An exotic atom with one p̄, one π⁻ and two μ⁻ around a charge 8

One p̄, one π⁻ and two μ⁻, with masses rounded to 9, 4/3 and 1, move in the continuum around a fixed point charge, with Coulomb forces alone: H = Σ (pᵢ²/(2mᵢ) − 8/rᵢ) + Σ 1/rᵢⱼ. The μ⁻ are spin-½ fermions. Bound the lowest energy E.

Final and intermediate bounds are rounded outwards (lower ones down, upper ones up). Gaps come from the printed bounds.

1. No repulsion. The 1s orbitals have exponents 72, 32/3 and 8 and energies −288, −128/3 and −32, so E ≥ −288 − 128/3 − 2·32 = −1184/3 ≥ −394.67.

2. Pair projections. By Cauchy–Schwarz, 1/rᵢⱼ is at least 1/⟨rᵢⱼ⟩ times the projector on both being in 1s. For 1s exponents a and b, ⟨r⟩ = 3/(2a) + 3/(2b) − (3a² + 7ab + 3b²)/(2(a + b)³). With lengths in units of 1/8:
p̄π⁻: ⟨r⟩ = 3/18 + 3/(8/3) − (3·9² + 7·9·(4/3) + 3·(4/3)²)/(2·(31/3)³) ≤ 1.142, and 8/1.142 ≥ 7.005
p̄μ⁻: ⟨r⟩ = 3/18 + 3/2 − (3·9² + 7·9 + 3·1²)/(2·10³) ≤ 1.513, and 8/1.513 ≥ 5.287
π⁻μ⁻: ⟨r⟩ = 3/(8/3) + 3/2 − (3·(4/3)² + 7·(4/3) + 3·1²)/(2·(7/3)³) ≤ 1.930, and 8/1.930 ≥ 4.145
μ⁻μ⁻: ⟨r⟩ = 35/16 ≤ 2.188, and 8/2.188 ≥ 3.656
Leaving 1s costs at least 216 for p̄, 32 for π⁻ and 24 for μ⁻. The projectors commute, so it's enough to list the extra energy by how many of each species stay in 1s:
(1, 1, 2): 7.005 + 2·5.287 + 2·4.145 + 3.656 = 29.525
(1, 1, 1): 24 + 7.005 + 5.287 + 4.145 = 40.437
(1, 0, 2): 32 + 2·5.287 + 3.656 = 46.23
(0, 1, 2): 216 + 2·4.145 + 3.656 = 227.946
In all other cases the excitations alone cost more than the first row. The least is at (1, 1, 2), so E ≥ −1184/3 + 29.525 = −43817/120 ≥ −365.15.

3. A trial state. The orbital e^(−ar) has ⟨p²⟩ = a² and ⟨1/r⟩ = a, and repels e^(−br) by ab(a² + 3ab + b²)/(a + b)³. Use e^(−72r) for p̄, e^(−9r) for π⁻ and e^(−6r) for μ⁻, with opposite spins for the two μ⁻.
p̄: 72²/18 − 8·72 = −288
π⁻: 9²/(8/3) − 8·9 ≤ −41.62
μ⁻: 6²/2 − 8·6 = −30
p̄π⁻: ⟨1/r⟩ = 72·9·(72² + 3·72·9 + 9²)/81³ ≤ 8.791
p̄μ⁻: ⟨1/r⟩ = 72·6·(72² + 3·72·6 + 6²)/78³ ≤ 5.932
π⁻μ⁻: ⟨1/r⟩ = 9·6·(9² + 3·9·6 + 6²)/15³ = 4.464
μ⁻μ⁻: ⟨1/r⟩ = 5·6/8 = 3.75
E ≤ −288 − 41.62 − 2·30 + 8.791 + 2·5.932 + 2·4.464 + 3.75 ≤ −356.28.

Result: −365.15 ≤ E ≤ −356.28. The gap is 23.1% of the trial energy's rise above step 1, 38.39. The trial orbitals correspond to charges of about 8.00 for p̄, 6.75 for π⁻ and 6.00 for μ⁻.

Second case. One p̄, one π⁻ and two μ⁻, with masses rounded to 9, 4/3 and 1, move in the continuum around a fixed point charge, with Coulomb forces alone: H = Σ (pᵢ²/(2mᵢ) − 10/rᵢ) + Σ 1/rᵢⱼ.

1. No repulsion. The 1s orbitals have exponents 90, 40/3 and 10 and energies −450, −200/3 and −50, so E ≥ −450 − 200/3 − 2·50 = −1850/3 ≥ −616.67.

2. Pair projections. With lengths in units of 1/10:
p̄π⁻: ⟨r⟩ = 3/18 + 3/(8/3) − (3·9² + 7·9·(4/3) + 3·(4/3)²)/(2·(31/3)³) ≤ 1.142, and 10/1.142 ≥ 8.756
p̄μ⁻: ⟨r⟩ = 3/18 + 3/2 − (3·9² + 7·9 + 3·1²)/(2·10³) ≤ 1.513, and 10/1.513 ≥ 6.609
π⁻μ⁻: ⟨r⟩ = 3/(8/3) + 3/2 − (3·(4/3)² + 7·(4/3) + 3·1²)/(2·(7/3)³) ≤ 1.930, and 10/1.930 ≥ 5.181
μ⁻μ⁻: ⟨r⟩ = 35/16 ≤ 2.188, and 10/2.188 ≥ 4.570
Leaving 1s costs at least 337.5 for p̄, 50 for π⁻ and 37.5 for μ⁻.
(1, 1, 2): 8.756 + 2·6.609 + 2·5.181 + 4.570 = 36.906
(1, 1, 1): 37.5 + 8.756 + 6.609 + 5.181 = 58.046
(1, 0, 2): 50 + 2·6.609 + 4.570 = 67.788
(0, 1, 2): 337.5 + 2·5.181 + 4.570 = 352.432
In all other cases the excitations alone cost more than the first row. The least is at (1, 1, 2), so E ≥ −1850/3 + 36.906 ≥ −579.77.

3. A trial state. Use e^(−90r) for p̄, e^(−12r) for π⁻ and e^(−8.3r) for μ⁻, with opposite spins for the two μ⁻.
p̄: 90²/18 − 10·90 = −450
π⁻: 12²/(8/3) − 10·12 = −66
μ⁻: 8.3²/2 − 10·8.3 ≤ −48.55
p̄π⁻: ⟨1/r⟩ = 90·12·(90² + 3·90·12 + 12²)/102³ ≤ 11.688
p̄μ⁻: ⟨1/r⟩ = 90·8.3·(90² + 3·90·8.3 + 8.3²)/98.3³ ≤ 8.187
π⁻μ⁻: ⟨1/r⟩ = 12·8.3·(12² + 3·12·8.3 + 8.3²)/20.3³ ≤ 6.093
μ⁻μ⁻: ⟨1/r⟩ = 5·8.3/8 ≤ 5.188
E ≤ −450 − 66 − 2·48.55 + 11.688 + 2·8.187 + 2·6.093 + 5.188 ≤ −567.66.

Result: −579.77 ≤ E ≤ −567.66. The gap is 24.7% of the trial energy's rise above step 1, 49.01. The trial orbitals correspond to charges of about 10.0 for p̄, 9.00 for π⁻ and 8.30 for μ⁻.

Third case. One p̄, one π⁻ and two μ⁻, with masses rounded to 9, 4/3 and 1, move in the continuum around a fixed point charge, with Coulomb forces alone: H = Σ (pᵢ²/(2mᵢ) − 12/rᵢ) + Σ 1/rᵢⱼ.

1. No repulsion. The 1s orbitals have exponents 108, 16 and 12 and energies −648, −96 and −72, so E ≥ −648 − 96 − 2·72 = −888.

2. Pair projections. With lengths in units of 1/12:
p̄π⁻: ⟨r⟩ = 3/18 + 3/(8/3) − (3·9² + 7·9·(4/3) + 3·(4/3)²)/(2·(31/3)³) ≤ 1.142, and 12/1.142 ≥ 10.507
p̄μ⁻: ⟨r⟩ = 3/18 + 3/2 − (3·9² + 7·9 + 3·1²)/(2·10³) ≤ 1.513, and 12/1.513 ≥ 7.931
π⁻μ⁻: ⟨r⟩ = 3/(8/3) + 3/2 − (3·(4/3)² + 7·(4/3) + 3·1²)/(2·(7/3)³) ≤ 1.930, and 12/1.930 ≥ 6.217
μ⁻μ⁻: ⟨r⟩ = 35/16 ≤ 2.188, and 12/2.188 ≥ 5.484
Leaving 1s costs at least 486 for p̄, 72 for π⁻ and 54 for μ⁻.
(1, 1, 2): 10.507 + 2·7.931 + 2·6.217 + 5.484 = 44.287
(1, 1, 1): 54 + 10.507 + 7.931 + 6.217 = 78.655
(1, 0, 2): 72 + 2·7.931 + 5.484 = 93.346
(0, 1, 2): 486 + 2·6.217 + 5.484 = 503.918
In all other cases the excitations alone cost more than the first row. The least is at (1, 1, 2), so E ≥ −888 + 44.287 ≥ −843.72.

3. A trial state. Use e^(−108r) for p̄, e^(−14r) for π⁻ and e^(−10r) for μ⁻, with opposite spins for the two μ⁻.
p̄: 108²/18 − 12·108 = −648
π⁻: 14²/(8/3) − 12·14 = −94.5
μ⁻: 10²/2 − 12·10 = −70
p̄π⁻: ⟨1/r⟩ = 108·14·(108² + 3·108·14 + 14²)/122³ ≤ 13.653
p̄μ⁻: ⟨1/r⟩ = 108·10·(108² + 3·108·10 + 10²)/118³ ≤ 9.863
π⁻μ⁻: ⟨1/r⟩ = 14·10·(14² + 3·14·10 + 10²)/24³ ≤ 7.252
μ⁻μ⁻: ⟨1/r⟩ = 5·10/8 = 6.25
E ≤ −648 − 94.5 − 2·70 + 13.653 + 2·9.863 + 2·7.252 + 6.25 ≤ −828.36.

Result: −843.72 ≤ E ≤ −828.36. The gap is 25.8% of the trial energy's rise above step 1, 59.64. The trial orbitals correspond to charges of about 12.0 for p̄, 10.5 for π⁻ and 10.0 for μ⁻. Each particle outside 1s adds at least 34.3 in step 2, where (1, 1, 1) is the cheapest of all cases, so their mean number in the ground state is at most 15.36/34.3 ≤ 0.45.